Anticommutation bounds for the Kitaev model on a pair of 6-rings joined by one bond

With Pauli matrices X, Y, Z on 12 sites, H is the sum of
−2XᵢXⱼ on i–j = 1–2, 3–4, 5–6, 7–8, 10–11
−2YᵢYⱼ on i–j = 1–6, 7–12, 8–9
−ZᵢZⱼ on i–j = 1–7, 2–3, 4–5, 9–10, 11–12
Bound its lowest eigenvalue E₀.

Bounds are rounded outwards (lower ones down, upper ones up). Percentages come from the printed bounds.

The 13 terms alone give E₀ ≥ −8×2 − 5×1 = −21. If strings P anticommute in pairs, (Σ cP)² = Σ c². Split H into such groups, and add up their minima:
  −2X₁X₂ − Z₂Z₃ ≥ −√5
  −2X₃X₄ − Z₄Z₅ ≥ −√5
  −2X₅X₆ − 2Y₁Y₆ ≥ −√8
  −2X₇X₈ − 2Y₇Y₁₂ − Z₁Z₇ ≥ −3
  −2X₁₀X₁₁ − Z₁₁Z₁₂ ≥ −√5
  −2Y₈Y₉ − Z₉Z₁₀ ≥ −√5
So E₀ ≥ −4×√5 − √8 − 3 ≥ −14.773.

Halving some terms between two groups does better:
  −2X₁X₂ − 2Y₁Y₆ − 0.5Z₁Z₇ ≥ −√8.25
  −2X₃X₄ − Z₂Z₃ ≥ −√5
  −2X₅X₆ − Z₄Z₅ ≥ −√5
  −2X₇X₈ − 2Y₇Y₁₂ − 0.5Z₁Z₇ ≥ −√8.25
  −2X₁₀X₁₁ − Z₁₁Z₁₂ ≥ −√5
  −2Y₈Y₉ − Z₉Z₁₀ ≥ −√5
So E₀ ≥ −2×√8.25 − 4×√5 ≥ −14.689.

From above, take a stabilizer state with X₁X₂ = X₃X₄ = X₅X₆ = X₁₀X₁₁ = Y₇Y₁₂ = Y₈Y₉ = +1. The other 7 terms average 0, as each anticommutes with one of these (X₇X₈ with Y₇Y₁₂, Y₁Y₆ with X₁X₂, Z₁Z₇ with X₁X₂, Z₂Z₃ with X₁X₂, Z₄Z₅ with X₃X₄, Z₉Z₁₀ with X₁₀X₁₁, Z₁₁Z₁₂ with X₁₀X₁₁). So E₀ ≤ −6×2 = −12.

A Lanczos vector on 4096 states certifies E₀ ≤ −13.89627. Relative to that upper bound, the groups are 5.7% off and the stabilizer state 14%. A moment bound minimizes ⟨H⟩ requiring only ⟨O†O⟩ ≥ 0, for O in the span of 1 and:
  the 36 single Paulis (13 moments after symmetry): no gain over −21
  the 13 terms, knowing only which anticommute (Lovász): E₀ ≥ −14.525, 4.5% off
  the terms, with their true products (75 moments): E₀ ≥ −14.525, 4.5% off
  + all strings on a site or bond (95 moments): E₀ ≥ −14.525, 4.5% off
  + products of touching terms (165 moments, 0.1 s): E₀ ≥ −13.89727, 0.0072% off
  + products of any two terms (564 moments, 0.3 s): E₀ ≥ −13.89628, <0.001% off

Uncertified means of each type of term:
term | Lovász | last relaxation | a ground state
XX | 0.773 | 0.780 | 0.780
YY | 0.732 | 0.712 | 0.712
ZZ | 0.481 | 0.365 | 0.365